Free energy of a lattice gas with plaquette interactions

Each site of the infinite square lattice is empty (0) or occupied (1). Every 2×2 block has Boltzmann weight 1 with no particle, one particle, just an adjacent pair, just a diagonal pair or four particles; 2 with three particles. Bound κ = lim Z^(1/N), where Z sums these weights on a rectangle of N sites with free boundaries. The free energy per site is −kT ln κ.

Bounds are rounded outwards (lower ones down, upper ones up), and the gaps between them come from the printed numbers.

Let λₙ and μₙ be the growth factors of Z per row on an open strip and on a cylinder, with rows of n sites. Building Z column by column instead uses a matrix S that is symmetric, because the weights are mirror symmetric. Rayleigh's principle for S, with half of a strip as trial vector, gives κ^(n−m) ≥ λₙ/λₘ for odd m < n, and tr Sⁿ gives κⁿ ≤ μₙ for even n (Calkin–Wilf).

Each growth factor is the top eigenvalue of a transfer matrix T. Rows equivalent under spatial symmetry form one class, as do those joined by a slash, which continue alike. Entry (i, j) sums the weights of all rows of class j that can follow one of class i.

Strip of 1, on 0, 1: T = [1 1; 1 1], so λ₁ = 2.
Strip of 2, on 00, 01, 11: T = [1 2 1; 1 2 2; 1 4 1] has the characteristic factor x³ − 4x² − 6x + 2, so λ₂ ≈ 5.0996.
Cylinder of 2, joined both ways round, on 00, 01, 11: T = [1 2 1; 1 2 4; 1 8 1] has the characteristic factor x³ − 4x² − 30x + 18, so μ₂ ≈ 7.6249.
Strip of 3, on 000, 001, 010/101, 011, 111: T = [1 2 2 2 1; 1 2 2 3 2; 1 2 2 4 4; 1 3 4 5 2; 1 4 8 4 1] maps (6, 8, 11, 12, 14) to (82, 108, 148, 162, 188), so 188/14 ≤ λ₃ ≤ 82/6. Numerically, λ₃ ≈ 13.479.
Cylinder of 3, on 000, 001, 011, 111: T = [1 3 3 1; 1 3 5 4; 1 5 9 4; 1 12 12 1] maps (14, 26, 37, 46) to (249, 461, 661, 816), so 461/26 ≤ μ₃ ≤ 661/37. Numerically, μ₃ ≈ 17.800.
Strip of 4, on 0000, 0001, 0010, 0011, 0101, 0110, 0111, 1001, 1011, 1111: T = [1 2 2 2 2 1 2 1 2 1; 1 2 2 3 2 1 3 1 3 2; 1 2 2 3 2 2 6 1 3 4; 1 3 3 2 4 4 6 2 3 2; 1 2 2 4 2 2 8 1 4 8; 1 2 4 8 4 1 4 1 8 4; 1 3 6 6 8 2 5 2 10 2; 1 2 2 4 2 1 4 1 4 4; 1 3 3 3 4 4 10 2 5 4; 1 4 8 4 16 4 4 4 8 1] maps (10, 13, 18, 20, 25, 25, 29, 17, 27, 34) to (350, 460, 640, 700, 881, 878, 1044, 604, 958, 1220), so 350/10 ≤ λ₄ ≤ 1044/29. Numerically, λ₄ ≈ 35.533.
Cylinder of 4, on 0000, 0001, 0011, 0101, 0111, 1111: T = [1 4 4 2 4 1; 1 4 6 2 9 4; 1 6 10 4 12 4; 1 4 8 2 16 16; 1 9 12 8 25 4; 1 16 16 32 16 1] maps (7, 13, 18, 27, 29, 38) to (339, 634, 873, 1329, 1433, 1869), so 339/7 ≤ μ₄ ≤ 1433/29. Numerically, μ₄ ≈ 49.141.
Cylinder of 6, on 000000, 000001, 000011, 000101, 000111, 001001, 001011, 001111, 010101, 010111, 011011, 011111, 111111: T = [1 6 6 6 6 3 12 6 2 6 3 6 1; 1 6 8 6 11 3 16 14 2 11 5 17 4; 1 8 12 10 14 5 28 17 4 16 9 20 4; 1 6 10 6 17 3 20 28 2 17 8 44 16; 1 11 14 17 18 8 44 20 8 29 20 32 4; 1 6 10 6 16 3 20 24 2 16 9 40 16; 1 8 14 10 22 5 35 38 4 28 14 56 16; 1 14 17 28 20 12 76 33 16 52 20 44 4; 1 6 12 6 24 3 24 48 2 24 12 96 64; 1 11 16 17 29 8 56 52 8 57 24 108 16; 1 10 18 16 40 9 56 40 8 48 33 72 16; 1 17 20 44 32 20 112 44 32 108 36 57 4; 1 24 24 96 24 48 192 24 128 96 48 24 1], so μ₆ ≈ 338.97.

Each eigenvalue lies between a Rayleigh quotient and the largest ratio (Tv)ᵢ/vᵢ of a positive vector (Collatz–Wielandt), and what follows uses those enclosures unrounded, or the exact values. The table skips some odd n, takes the best m, and gives the least gap so far in ln κ over the estimated entropy, Δ ≈ 0.582 per site.
n | m | κ ≥ | κ ≤ | gap/Δ | time
2 | 1 | 2.5498 | 2.7614 | 14% | <0.01 s
3 | 1 | 2.5960 | – | 11% | <0.01 s
4 | 3 | 2.6361 | 2.6477 | 0.75% | <0.01 s
5 | 3 | 2.6386 | – | 0.59% | <0.01 s
6 | 5 | 2.6392 | 2.6406 | 0.091% | <0.01 s
8 | 7 | 2.63970 | 2.63989 | 0.012% | <0.01 s
10 | 9 | 2.639787 | 2.639815 | 0.0018% | 0.01 s
12 | 11 | 2.6398015 | 2.6398057 | 0.00027% | 0.04 s
14 | 13 | 2.63980385 | 2.63980452 | 4.4×10⁻⁵% | 0.2 s
16 | 15 | 2.63980425 | 2.63980436 | 7.2×10⁻⁶% | 0.9 s

Parity matters here: λ₃/λ₂ = 2.6431 exceeds κ and μ₃^(1/3) = 2.611 is below κ.

Altogether 0.970704766 ≤ ln κ ≤ 0.970704809. With all weights raised to the powers 1 ∓ 0.0005, μ₁₆ gives κ ≤ 2.63929204 and κ ≤ 2.64031693. As ln κ is convex in that power, chords to κ ≥ 2.63980425 bound its slope, the mean log weight per site: 0.38810 ≤ ⟨ln w⟩ ≤ 0.38839. So the entropy has 0.58231 ≤ ln κ − ⟨ln w⟩ ≤ 0.58261.